CH⁶⁺ at a bond length of 1, lowest δ state: a short moment bootstrap, with its complete proof

An electron moves around two fixed nuclei on the z axis: A, of charge 6, at z = −0.5, and B, of charge 1, at z = 0.5. Its distances are a from A and b from B. E is the lowest level with angular momentum 2 about the z axis. In atomic units, without the constant Coulomb energy between A and B,
  H = −∇²/2 + V, with V = −6/a − 1/b.
A large variational calculation gives a computed E, which guides the searches but is not used in the proofs. The task is to bound E from both sides without a basis set, by a proof that can be checked by hand.

Use the prolate spheroidal coordinates λ = a + b and μ = a − b, and let p = λ² − μ², so that λ ≥ 1, −1 ≤ μ ≤ 1 and V = 10μ/p − 14λ/p. The lowest state is unique and has no nodes beyond those that its symmetry forces, so it is χ times a function of λ and μ, where χ = (x + iy)². As ∇²χ = 0, ∇²(χf) = χΔf, where Δf = ∇²f + 2∇χ·∇f/χ. Then
  |∇λ|² = 4(λ² − 1)/p, |∇μ|² = 4(1 − μ²)/p, ∇λ·∇μ = 0, Δλ = 24λ/p, Δμ = −24μ/p.

Let ψ be the lowest state, ⟨X⟩ the mean of X with weight |ψ|², and g = ∇ ln(ψ/χ). For any function f, ⟨f(H − E)⟩ = 0, which after integrating by parts reads
  ⟨f|g|²/2 + f(V − E) − Δf/4⟩ = 0.
For any vector field Y, integrating by parts gives
  ⟨Y·g + div Y/2⟩ = 0,
where div includes the weight |χ|², so that div(h∇v) = ∇h·∇v + hΔv. Here Y and ∇f must stay bounded near the charges, have no jumps, and grow at most like a power, so that no boundary term is left. The bootstrap keeps a few of these identities, forgets that they come from a wave function, and allows any probability distribution of the configuration and of g that satisfies them. The bound is the lowest energy of any allowed distribution. An identity that this distribution already satisfies can't improve it alone. One that it violates may not either, if other distributions tie with it. To prove a bound, add the identities with multipliers, so that f and Y become sums. Completing the square in g gives
  ⟨f(V − E) − Δf/4 + div Y/2 − |Y|²/(2f)⟩ ≤ 0, provided that f ≥ 0.
So if the function in these brackets is nowhere negative with E₀ in place of E, then (E − E₀)⟨f⟩ ≥ 0, and E ≥ E₀. “Proved” means that this was verified rigorously for all configurations by Bernstein subdivision. Proved bounds are rounded outwards, the window comes from the printed bounds, and its percentage is rounded up. Limits are for ε → 0⁺, and a vanishing probability can still add to a mean that is large there. The distributions are rounded, so they meet even the kept identities only to within about 3% of their terms.

Each round scans a list of 18 simple identities for single additions, taking each f with its matching Y. It also looks for groups, by adding all the identities up to some degree and, if they gain, dropping the least useful in turn. It sets aside additions that gain too little, are numerically doubtful, or would bring more than 6 new identities or 11 in all. Of the rest it keeps the one with the largest estimate of ln(old gap/new gap)/(n + 1), even if another has a better bound. Here n is the number of identities added, and the gap is to the computed E. Any other additions shown are picked afterwards, and only if their bounds are worse and don't nearly tie. The tests on the distributions also come afterwards, and play no part in the choice.

Start with (1) and (2):
  (1) f = 1: ⟨|g|²⟩/2 + 10⟨μ/p⟩ − 14⟨λ/p⟩ − E = 0.
  (2) Y = ∇λ: ⟨∇λ·g⟩ + 12⟨λ/p⟩ = 0.
With f = 1 and Y = 2∇λ, E ≥ −8 is proved.
The allowed distribution with the lowest energy is about this one (computed), which no wave function has:
  probability 1 at λ = 1/ε + 1, μ = 0 (far away, in the midplane), with g = −2∇λ
  probability 1.3ε at λ = 1, μ = ε − 1 (at A), with g = −2∇λ

Round 1. Some of the candidate identities, tested on this distribution with E = −8:
  (3) Y = λ∇μ: ⟨λ∇μ·g⟩ − 12⟨λμ/p⟩ = 0.
    Here the left side is 0 + 7.80 ≈ 7.80.
  (4) Y = ∇μ: ⟨∇μ·g⟩ − 12⟨μ/p⟩ = 0.
    Here the left side is 0 + 7.80 ≈ 7.80.
  (5) Y = μ∇μ: ⟨μ∇μ·g⟩ + 2⟨1/p⟩ − 14⟨μ²/p⟩ = 0.
    Here the left side is 0 + 1.30 − 9.10 ≈ −7.80.
Adding identities to those kept so far would give (computed):
  (3): E ≥ −4.50
  (4) and (5): E ≥ −2.60
  (5): E ≥ −3.27
  (4): E ≥ −2.72
Keep (4) and (5). The optimum is near f = 1 and Y = 1.12∇λ + (0.844 − 0.0903μ)∇μ. To more digits, its bound is −2.599.
The search goes on, and adds identities in two more rounds. A short proof is then sought for each round in turn, from the last back, and this is the latest round that gives one. The best bound proved along the way, by Bernstein subdivision, is E ≥ −2.58554, with f = 1 − 0.0035μ + 0.00115λ² − 0.0341μ² and Y = (1.08665 + 0.0147λ − 0.04μ²)∇λ + (0.8566 − 0.1178μ − 0.046μ²)∇μ.

No short proof is found for E₀ = −2.6, so settle for E₀ = −2.605. Try larger and larger scales for the multipliers, rounding them to whole numbers one at a time and optimizing the rest again. The shortest proof found has f = 100 and Y = 112∇λ + (84 − 9μ)∇μ. Then
  Δf = 0
  div Y = −12(3 − 224λ + 168μ − 21μ²)/p
  |Y|² = 50176(λ² − 1)/p + 4(1 − μ²)(84 − 9μ)²/p
  U = f(V − E₀) − Δf/4 + div Y/2 = 0.5(521p − 4(9 + 28λ + 4μ − 63μ²))/p
No term of f is negative, so it remains to show that 2fU ≥ |Y|². Multiply by D = λ² − μ², which is positive:
  2DU = −36 − 112λ − 16μ + 521λ² − 269μ²
  D|Y|² = −21952 − 6048μ + 50176λ² − 27900μ² + 6048μ³ − 324μ⁴
  N = D(2fU − |Y|²) = 18352 − 11200λ + 4448μ + 1924λ² + 1000μ² − 6048μ³ + 324μ⁴
N/(Df²) is lowest near λ = 3.1, μ = −0.43, so try simple squares, including some that are small there, along with factors that can't be negative in any configuration, and choose among them by linear programming:
  N = 1870(3 − λ)² + 1490(1 + 2μ)²(1 − μ) + 22(1 + 4μ²)(1 − μ) + 10 + 20λ + 54λ² + 912μ² + 324μ⁴
In the final forms, every term is a product of squares and of factors that are nonnegative in the allowed ranges, so N ≥ 0 everywhere, and E ≥ −2.605.

For an upper bound, try ψ = χP exp(−S), with S = αλ and P a polynomial. With the parameters optimized (computed), a constant polynomial gives −2.4390.
For one more term in it, 10 candidates are tried. The best, and a few of those that do clearly worse, would give:
  μ: −2.5710
  μ⁴: −2.4395
  μ²: −2.4397
Keep μ.
The other nine are tried for the next term, and are listed in the same way:
  μ²: −2.5832
  λμ²: −2.5812
  μ⁴: −2.5796
Keep μ².

Take S = 10λ/9 and P = 8 − 7μ + 3μ². By the variational principle E ≤ ⟨WP² + |∇P|²/2⟩/⟨P²⟩, where ⟨X⟩ is now the mean of X with weight |χ|² exp(−2S). Here
  W = V + ΔS/2 − |∇S|²/2 = 2(100 − 27λ + 405μ − 100λ²)/(81p)
  P² = 64 − 112μ + 97μ² − 42μ³ + 9μ⁴
  |∇P|²/2 = 2(49 − 84μ − 13μ² + 84μ³ − 36μ⁴)/p
The volume element times |χ|² is proportional to (1 − μ²)²(λ² − 1)²(λ² − μ²), with μ from −1 to 1 and λ from 1 to ∞. Every integrand is then a polynomial times exp(−kλ), and the integrals Aₙ of λⁿ exp(−kλ) obey Aₙ = A₀ + nAₙ₋₁/k.
With the exact means, ⟨P²⟩ ≈ 77.9498 and ⟨WP² + |∇P|²/2⟩ ≈ −201.350, which proves E ≤ −2.5830.

Together, −2.605 ≤ E ≤ −2.5830, a window of 0.022. The continuum for this symmetry starts at 0, so the state is bound, and the window is at most 0.86% of its binding energy.